Bottom of the lowest band, from local energies, in a hexagonal lattice with plane group p3

A particle in the infinite continuum has H = −∇² + V, where

V = 2.5 C₁ − 1.5 C₂
C₁ = sin(2x − y) − sin(x − 2y) − sin(x + y)
C₂ = sin(3x − y) − sin(2x − 3y) − sin(x + 2y)

The coordinates are the phases bᵢ·r of the cell's reciprocal basis, so ∇² = ∂x² + ∂x∂y + ∂y², with energies in units of ħ²b₁²/2m. Reciprocal vectors G = (h, j) have integer entries, and |G|² = h² + hj + j². Bound the least energy E₀, which is measured from V's mean.

Bounds are rounded outwards (lower ones down, upper ones up). Percentages come from the printed numbers.

Term by term V ≥ −(2.5×3 + 1.5×3) = −12, and subdividing the cell proves V ≥ v = −8.22. To improve on E₀ ≥ −8.22, write H = (∇ + ∇S)†·(∇ + ∇S) + ε, with S real and periodic. Here ε = V + ∇²S − |∇S|² is the local energy of exp(−S). The first term is nonnegative and annihilates exp(−S), so min ε ≤ E₀ ≤ max ε (Barta).

Build S from C₁ and C₂. Each symmetrized wave C below has −∇²C = tC, so its coefficient in ∇Cᵢ·∇Cⱼ is that in CᵢCⱼ times (tᵢ + tⱼ − t)/2.

wave | t | size at most
C₁ | 3 | 3
C₂ | 7 | 3
C₃ = cos x + cos y + cos(x − y) | 1 | 3
C₄ = cos(2x − y) + cos(x − 2y) + cos(x + y) | 3 | 3
C₅ = cos 2x + cos 2y + cos(2x − 2y) | 4 | 3
C₆ = cos(3x − y) + cos(2x − 3y) + cos(x + 2y) | 7 | 3
C₇ = cos(3x − 2y) + cos(2x + y) + cos(x − 3y) | 7 | 3
C₈ = cos 3x + cos 3y + cos(3x − 3y) | 9 | 3
C₉ = cos(4x − 2y) + cos(2x − 4y) + cos(2x + 2y) | 12 | 3
C₁₀ = cos(4x − 3y) + cos(3x + y) + cos(x − 4y) | 13 | 3
C₁₁ = cos 4x + cos 4y + cos(4x − 4y) | 16 | 3
C₁₂ = cos(5x − 2y) + cos(3x − 5y) + cos(2x + 3y) | 19 | 3
C₁₃ = cos(5x − 4y) + cos(4x + y) + cos(x − 5y) | 21 | 3
C₁₄ = cos(6x − 2y) + cos(4x − 6y) + cos(2x + 4y) | 28 | 3

C₁² = 3/2 − C₄ + C₈ − (1/2) C₉, so |∇C₁|² = 9/2 − (3/2) C₄ − (3/2) C₈ + (3/2) C₉
C₁C₂ = (1/2) C₃ − (1/2) C₅ − (1/2) C₇ + (1/2) C₁₀ + (1/2) C₁₁ − (1/2) C₁₂, so ∇C₁·∇C₂ = (9/4) C₃ − (3/2) C₅ − (3/4) C₇ − (3/4) C₁₀ − (3/2) C₁₁ + (9/4) C₁₂
C₂² = 3/2 − C₆ + C₁₃ − (1/2) C₁₄, so |∇C₂|² = 21/2 − (7/2) C₆ − (7/2) C₁₃ + (7/2) C₁₄

For S = s₁C₁ + s₂C₂, ε has mean −4.5 s₁² − 10.5 s₂², and its terms include C₁ times 2.5 − 3 s₁ and C₂ times −1.5 − 7 s₂.

The coefficients 5/6 and −3/14 would make ∇²S cancel V. Tuned for a term-by-term estimate, S = −0.21 C₂ gives
ε = −0.46305 + 2.5 C₁ − 0.03 C₂ + 0.15435 C₆ + 0.15435 C₁₃ − 0.15435 C₁₄.
The waves add up to at most 8.980 in size, so E₀ ≥ −9.45, which is no better than v.

Tuned for the true minimum, S = 0.33 C₁ − 0.14 C₂ gives
ε = −0.69585 + 1.51 C₁ − 0.52 C₂ + 0.2079 C₃ + 0.16335 C₄ − 0.1386 C₅ + 0.0686 C₆ − 0.0693 C₇ + 0.16335 C₈ − 0.16335 C₉ − 0.0693 C₁₀ − 0.1386 C₁₁ + 0.2079 C₁₂ + 0.0686 C₁₃ − 0.0686 C₁₄.
Subdivision proves −4.42 ≤ ε ≤ 4.3 everywhere.

Since min ε is concave in S, it can be maximized numerically, and then proved by subdivision. The listed waves join S in order of their terms' sizes in the last ε above. The shortfall is measured from the upper end of −3.123 ≤ E₀ ≤ −3.122, which Ritz's method and a Schur complement give in 413 fully symmetric functions (the ground state is positive, so it has that symmetry).

waves in S | rounded coefficients of C₁, C₂ | E₀ ≥ | relative shortfall | time
C₁ and C₂ | 0.33, −0.15 | −4.41 | 41% | 17 ms
+ C₃, C₁₂ | 0.45, −0.13 | −4.28 | 37% | 52 ms
+ C₄, C₈, C₉ | 0.49, −0.14 | −3.80 | 22% | 83 ms
+ C₅, C₆, C₇, C₁₀, C₁₁, C₁₃, C₁₄ | 0.48, −0.14 | −3.45 | 11% | 0.2 s
+ 14 more from the previous row's ε | 0.50, −0.17 | −3.34 | 7.0% | 0.7 s

Add one wave to C₁ and C₂ and optimize again, for six of the twelve others. C₃ with a rounded coefficient of 0.14 gives E₀ ≥ −4.33 (removing 6.2% of the shortfall), C₄ with 0.10 gives −4.13 (22%), C₅ with −0.027 gives −4.24 (13%) and C₉ with −0.025 gives −4.03 (30%). C₈ and C₁₂ each remove little or nothing.

Second-order perturbation theory gives −2.5²×(3/2)/3 − 1.5²×(3/2)/7 ≈ −3.6071, which is provably too low, by about 16% of |E₀|.